Entropy of the four-colouring problem on a two-dimensional net with coordination 3, 4 and 5

The infinite net has sites A, B and C in each cell (x,y). The bonds are A–B, A–C, A–C(−1,0), B–B(0,1), B–C, C–C(0,1) and their translates, where a bare letter means cell 0. Each site has one of the colours a, b, c, d, and δᵢⱼ is 1 for equal colours and 0 otherwise. The Boltzmann weight has a factor (1 − δᵢⱼ) for each bond. Z sums these weights on a box of N sites with free boundaries. Bound p = lim (ln Z)/N, the entropy per site.

Bounds are rounded outwards (lower ones down, upper ones up). Gaps and percentages come from the printed numbers.

Label sublattices by y mod 2, and give the states a, b, c, d independent probabilities (0, 0, 0, 1) on A₀; (0, 1, 0, 0) on A₁; (1/2, 1/2, 0, 0) on B₀; (0, 0, 1/2, 1/2) on B₁; (0, 0, 1, 0) on C₀; (1, 0, 0, 0) on C₁, which breaks no exclusion. No state has an entropy above p, so p ≥ 0.2310.

Order the sites by y, then x, then letter, and write the weight as a product of one factor W per site, which depends on that site and on a few earlier ones, its shield. Summing over the last site turns its W into a number R(shield), and so on backwards, so each site multiplies Z by between min R and max R. Moving a positive factor from some sites in one W to their translates in another leaves p unchanged, and can make R more even. Each site is numbered 0, and its shield 1, 2, … is the first k of its list, but always includes those before the semicolon, with which it interacts.
A: C(−1,0); C(0,−1), B(0,−1), C(1,−1), B(1,−1), B(−1,0), C(2,−1), B(2,−1)
B: A, B(0,−1); C(0,−1), C(−1,0), C(1,−1), B(1,−1), B(−1,0), C(−2,0)
C: B, A, C(0,−1); C(1,−1), B(1,−1), C(−1,0), B(−1,0), C(2,−1)
Shield states are listed up to permuting the colours. States that break an exclusion within the shield cannot occur, and are left out.

With nothing moved, only the sites that interact with site 0 matter.
A: W = (1 − δ₀₁), and R = 3 always.
B: W = (1 − δ₀₁)(1 − δ₀₂), so R(aa) = 3, R(ab) = 2.
C: With the exclusion already obeyed on 1–2, W = (1 − δ₀₁)(1 − δ₀₂)(1 − δ₀₃), so R(aba) = R(abb) = 2, R(abc) = 1.
Hence 3 × 2 × 1 ≤ e^(3p) ≤ 3 × 3 × 2, and 0.597 ≤ p ≤ 0.964.

At k = 3, move factors from 1,2 of B to 0,3 of A; 1,3 of B to 0,2 of A; 2,3 of C to 0,2 of A and 1,3 of C to 0,3 of B.
A: With the exclusion already obeyed on 2–3, W = (1 − δ₀₁) · (4/3)^δ₀₃ · (2/3)^δ₀₂ · 2^δ₀₂, so R(aab) = R(aba) = 4/3 + 2 = 10/3, R(abc) = 2×4/3 + 1 = 11/3.
B: With the exclusion already obeyed on 2–3, W = (1 − δ₀₁)(1 − δ₀₂) · (3/4)^δ₁₂ · (3/2)^δ₁₃ · 2^δ₀₃, and R = 3/2 + 2×3/4 = 3 always.
C: With the exclusion already obeyed on 1–2, W = (1 − δ₀₁)(1 − δ₀₂)(1 − δ₀₃) · (1/2)^(δ₁₃ + δ₂₃), and R = 2×1/2 = 1 always.
Hence 10/3 × 3 × 1 ≤ e^(3p) ≤ 11/3 × 3 × 1, and 0.767 ≤ p ≤ 0.800.

Next, arbitrary moved factors are optimized for each side separately, the lower one by a local search. The upper bound is then the Markov entropy decomposition, which replaces the entropy per site by that of a site given its shield. Gaps are relative to Δ ≈ 0.785, the midpoint of the best bounds.
k | shield states | p ≥ | p ≤ | gap/Δ | time
1 | 6 | 0.597 | 0.964 | 47% | 0.09 s
2 | 7 | 0.597 | 0.964 | 47% | 0.07 s
3 | 9 | 0.767 | 0.800 | 4.2% | 0.06 s
4 | 27 | 0.767 | 0.800 | 4.2% | 0.1 s
5 | 78 | 0.774 | 0.797 | 2.9% | 0.2 s
6 | 222 | 0.7814 | 0.7888 | 0.94% | 0.2 s
7 | 728 | 0.7829 | 0.7876 | 0.60% | 0.5 s
8 | 2,604 | 0.7829 | 0.7876 | 0.60% | 3 s

Adding B(0,−1) for A and C(0,−1) for B at k = 3 divides the gap by 11, while adding C(0,−1) for A at k = 2 doesn't change it to the digits shown. The Bethe approximation, 0.8109, lies 3.0% of Δ above the best upper bound. At k = 6, the upper bound is 0.964 with nothing moved, no better with one-site factors, 0.7932 with pairs, 0.7910 with triples and 0.7888 with four-site factors, as with all factors.